From density inequalities to an energy bound: Tl²⁶⁺

The thallium ion Tl²⁶⁺ has 55 electrons and a fixed nucleus, with H = Σᵢ(−½∇ᵢ² − 81/rᵢ) + W (continuum, nonrelativistic, atomic units), where W sums 1/rᵢⱼ over 1485 pairs. A state with density ρ has kinetic energy T ≥ K∫ρ^(5/3) with K = 2.235 (Lieb–Thirring, with Frank, Hundertmark, Jex and Nam's constant), and ⟨W⟩ ≥ D(ρ) − C∫ρ^(4/3) with C = 1.68 (Lieb–Oxford), where D is the Hartree energy. Use them to bound Tl²⁶⁺'s lowest energy E.

Bounds are rounded outwards (lower ones down, upper ones up). Gaps and percentages come from the printed numbers.

The Hartree–Fock determinant [Kr] 4d¹⁰ 4f⁹ ⁶H° gives E ≤ −18661. It has T = 18661 against K∫ρ^(5/3) = 13827, and a repulsion 324 below its Hartree energy against the allowance C∫ρ^(4/3) = 704 (ρ spherically averaged). So Lieb–Thirring gives away 4834, or 26% of T, and Lieb–Oxford 380.

Without W, Lieb–Thirring gives E ≥ −1.471 × 81² × 55^(1/3) ≥ −36704, where the exact shells give −81²(2/2 + 8/8 + 18/18 + 27/32) ≥ −25219. To keep W, use D(ρ) ≥ ∫Vρ − D(σ), which drops D(ρ − σ) ≥ 0. Here σ is a sum of Gaussians of charges q and radii a, with the potential V = Σq erf(r/a)/r. Then E ≥ 55μ − D(σ) + ∫min[Kρ^(5/3) − Cρ^(4/3) − (81/r − V + μ)ρ], minimized over ρ at each point. With (q, a) = (0.86, 0.0061), (5.1, 0.029), (17.2, 0.093), (31.8, 0.26) and μ = −40, E ≥ −28640. That is still 3421 below the bare shells.

Instead, apply Lieb–Thirring only to a share ε of T, just to tame the concave term, and keep the rest exact. As f(ρ) = εKρ^(5/3) − Cρ^(4/3) ≥ −C²ρ/(4εK), that costs about εT + 55C²/(4εK) = 18661ε + 17.4/ε, which suggests ε ≈ 0.031. The full bound is best at ε = 0.03, which leaves 55 electrons in h = −0.485∇² − 81/r + V − C²/(0.12K), a shift of about 10.5. Then (q, a) = (1.3, 0.011), (5.3, 0.042), (16, 0.12), (32.4, 0.34) gives D(σ) ≤ 5865.07 (the unrounded sum of self-energies near 61.3, 267, 851, 1232 and cross terms near 179, 195, 140, 753, 566, 1622) and, per electron, the lower bounds 1s² −2925.15, 2s² −519.48, 2p⁶ −500.29, 3s² −150.78, 3p⁶ −141.94, 3d¹⁰ −125.70, 4s² −60.43, 4p⁶ −56.62, 4d¹⁰ −49.67, 4f⁹ −40.39, so E ≥ −13621.99 − 5865.07 ≥ −19488.

A better line under f is a tangent to its convex envelope g, taken at the local value of σ: f(ρ) ≥ g(σ) + g′(σ)(ρ − σ). For ε = 0.042, g = f above ρ = (C/(2εK))³ = 717, where the determinant has about 14 electrons. Now h = −0.479∇² − 81/r + V + g′(σ), with (q, a) = (0.19, 0.0057), (1.2, 0.013), (5.3, 0.044), (16.1, 0.12), (32.3, 0.34). The tables give its terms at a few radii (adding V's parts as rounded), and then its filled levels beside the unscreened ones.

r | σ | V | g′(σ)
0.01 | 75200 | 19 + 87 + 134 + 151 + 107 = 498 | 184
0.02 | 20100 | 9 + 58 + 127 + 150 + 107 = 451 | 54.8
0.05 | 4620 | 4 + 24 + 95 + 143 + 106 = 372 | 6.09
0.1 | 1030 | 2 + 12 + 53 + 123 + 104 = 294 | −6.67
0.2 | 208 | 0.9 + 6.0 + 26.5 + 79.0 + 96.0 = 208.4 | −7.52
0.5 | 17 | 0.4 + 2.4 + 10.6 + 32.2 + 62.2 = 107.8 | −7.52
1 | 0.0258 | 0.2 + 1.2 + 5.3 + 16.1 + 32.3 = 55.1 | −7.52

subshell | electrons | −81²/(1.916n²) | determinant's orbital energy | level ≥
1s | 2 | −3424 | −2881 | −2833.67
2s | 2 | −856 | −514 | −508.79
2p | 6 | −856 | −495 | −492.28
3s | 2 | −380 | −146 | −147.00
3p | 6 | −380 | −137 | −139.00
3d | 10 | −380 | −120 | −123.98
4s | 2 | −214 | −53.5 | −57.38
4p | 6 | −214 | −49.5 | −53.79
4d | 10 | −214 | −42.1 | −47.10
4f | 9 | −214 | −32.8 | −37.89

With D(σ) ≤ 5889.95 (the unrounded sum of self-energies near 2.53, 44.2, 255, 862, 1224 and cross terms near 18.1, 25.6, 28.7, 20.4, 156, 181, 129, 753, 563, 1627) and ∫[σg′(σ) − g(σ)] ≤ 201.16, E ≥ −13255.91 − 5889.95 − 201.16 ≥ −19348. Other shares, with σ refitted, give:

ε | constant shift: E ≥ | tangent: E ≥ | gain
0.01 | −20263 | −20260 | 3
0.02 | −19584 | −19546 | 38
0.08 | −20153 | −19467 | 686
0.2 | −23013 | −20106 | 2907

Evaluating each step in the determinant splits the gap (uncertified):

step | constant, ε = 0.03 | tangent, ε = 0.042
Lieb–Oxford | 380 | 380
Lieb–Thirring on εT | 145 | 203
replacing f by a line | 290 | 94
D(ρ − σ) | 1 | 1
the rest (orbital relaxation, mesh and rounding) | 11 | 9

The pointwise, constant and tangent bounds miss the determinant by 53%, 4.4% and 3.7% of its energy. In the last, Lieb–Oxford causes 55% of the gap. The bound −19348 closes 90% of the bare shells' gap. Onsager's smearing, which needs no share of T, gives the best bound, E ≥ −18969. The pointwise, constant and tangent bounds took 0.4, 0.8 and 6 seconds, but the constant one started from the σ of Onsager's bound, which took 3.